Temple and Schur bounds for Mn₃Cu as a triangle with a dangling site

Sites 1, 2, 4 are Mn²⁺ (s = 5/2); site 3 is Cu²⁺ (s = 1/2). H = Σ J Sᵢ·Sⱼ over 4 bonds (model values, cm⁻¹):
J = 12 on 2–3
J = 10 on 1–3, 3–4
J = 4 on 1–2
Bound E(S), the lowest energy of total spin S, and find the ground state's spin.

Bounds are rounded outwards (lower ones down, upper ones up), and the squared elements w and the terms of Schur's sum are rounded up. Errors and differences come from the printed numbers.

With S(…) summing spins, H is H₀ = 4 S₁·S₂ + 10 S(1,2,4)·S₃ plus V = 2 S₂·S₃. If S(1,2) and S(1,2,4) have spins a and b, H₀ has Kambe's levels ε = 2 a(a+1) − 5 b(b+1) + 5 S(S+1) − 38.75. Also 2 S₂·S₃ ≥ −2×(1/2)×(5/2 + 1) = −3.5.

By Weyl, a sector's nth level is at least its nth ε − 3.5; ρ is this bound for n = 2. Its first Kambe state has ⟨H⟩ = η ≥ E, where each bond of V adds J × projection factors × the dot product of the groups it joins. V's squared elements w to other states follow from 6j symbols, and only nonzero ones are listed. Temple gives E ≥ η − Σw/(ρ − η) if η < ρ. The Schur complement gives E ≥ L if L < ρ and Σ w/(ε − 3.5 − L) ≤ η − L.

S = 3, 11 multiplets: (a, b) = (1, 7/2) at ε = −53.5, (2, 7/2) at −45.5, (3, 7/2) at −33.5, (0, 5/2) at −22.5, …
  η = −53.5 + 2×(1/7)×(−9/4) = −379/7, between −54.1429 and −54.1428, and ρ = −49.
  To (2, 7/2) at −45.5: w = 2²×18/49 < 1.47
  To (0, 5/2) at −22.5: w = 2²×5/3 < 6.667
  To (1, 5/2) at −18.5: w = 2²×5/49 < 0.4082
  To (2, 5/2) at −10.5: w = 2²×16/147 < 0.4354
  Temple: E ≥ −54.1429 − 8.9806/5.1428 ≥ −55.890.
  Schur: L = −54.659 works, as 1.47/5.659 + 6.667/28.659 + 0.4082/32.659 + 0.4354/40.659 ≤ 0.2598 + 0.2327 + 0.0125 + 0.0108 = 0.5158 ≤ 0.5161.

S = 2, 10 multiplets: (a, b) = (0, 5/2) at ε = −52.5, (1, 5/2) at −48.5, (2, 5/2) at −40.5, (3, 5/2) at −28.5, …
  η = −52.5 + 0 = −52.5, and ρ = −52.
  To (1, 5/2) at −48.5: w = 2²×49/48 < 4.084
  To (1, 3/2) at −23.5: w = 2²×7/6 < 4.667
  Temple: E ≥ −52.5 − 8.751/0.5 ≥ −70.002, worse than Weyl's −56.
  Schur: L = −54.384 works, as 4.084/2.384 + 4.667/27.384 ≤ 1.7131 + 0.1705 = 1.8836 ≤ 1.884.

S = 4, 9 multiplets: (a, b) = (2, 9/2) at ε = −50.5, (3, 9/2) at −38.5, (4, 9/2) at −22.5, (1, 7/2) at −13.5, …
  η = −50.5 + 2×(2/9)×(−11/4) = −931/18, between −51.72223 and −51.72222, and ρ = −42.
  To (3, 9/2) at −38.5: w = 2²×55/336 < 0.65477
  To (1, 7/2) at −13.5: w = 2²×16/9 < 7.1112
  To (2, 7/2) at −5.5: w = 2²×25/162 < 0.61729
  To (3, 7/2) at 6.5: w = 2²×1/42 < 0.095239
  Temple: E ≥ −51.72223 − 8.478499/9.72222 ≥ −52.595.
  Schur: L = −52.007 works, as 0.65477/10.007 + 7.1112/35.007 + 0.61729/43.007 + 0.095239/55.007 ≤ 0.06544 + 0.20314 + 0.01436 + 0.00174 = 0.28468 ≤ 0.28477.

Diagonalization certifies −54.55233 ≤ E(3) ≤ −54.55232. Errors from that upper end, relative to η − E ≈ −54.1428 + 54.55232 = 0.40952, with Schur and Ritz keeping the lowest Kambe states exactly:
  Weyl: ≥ −57 (598%)
  Temple: ≥ −55.890 (327%)
  1 state: ≥ −54.659 (26%), ≤ −54.1428 (100%)
  2 states: ≥ −54.578 (6.3%), ≤ −54.328 (55%)
  3 states: ≥ −54.577 (6.0%), ≤ −54.330 (54%)
  5 states: ≥ −54.5538 (0.36%), ≤ −54.538 (3.5%)
  9 states: ≥ −54.55233 (<0.01%), ≤ −54.55232 (<0.01%)
Second-order perturbation theory, −54.1428 − 1.47/8 − 6.667/31 − 0.4082/35 − 0.4354/43 ≈ −54.563, is too low by 2.6% of η − E.

For other spins Weyl gives E(1) ≥ −47 from (1, 3/2), E(5) ≥ −47 from (3, 11/2), E(6) ≥ −36 from (4, 13/2), and no less for the rest. So S = 3 is lowest, by between −54.384 + 54.55232 = 0.16832 and −52.5 + 54.55233 = 2.05233 cm⁻¹.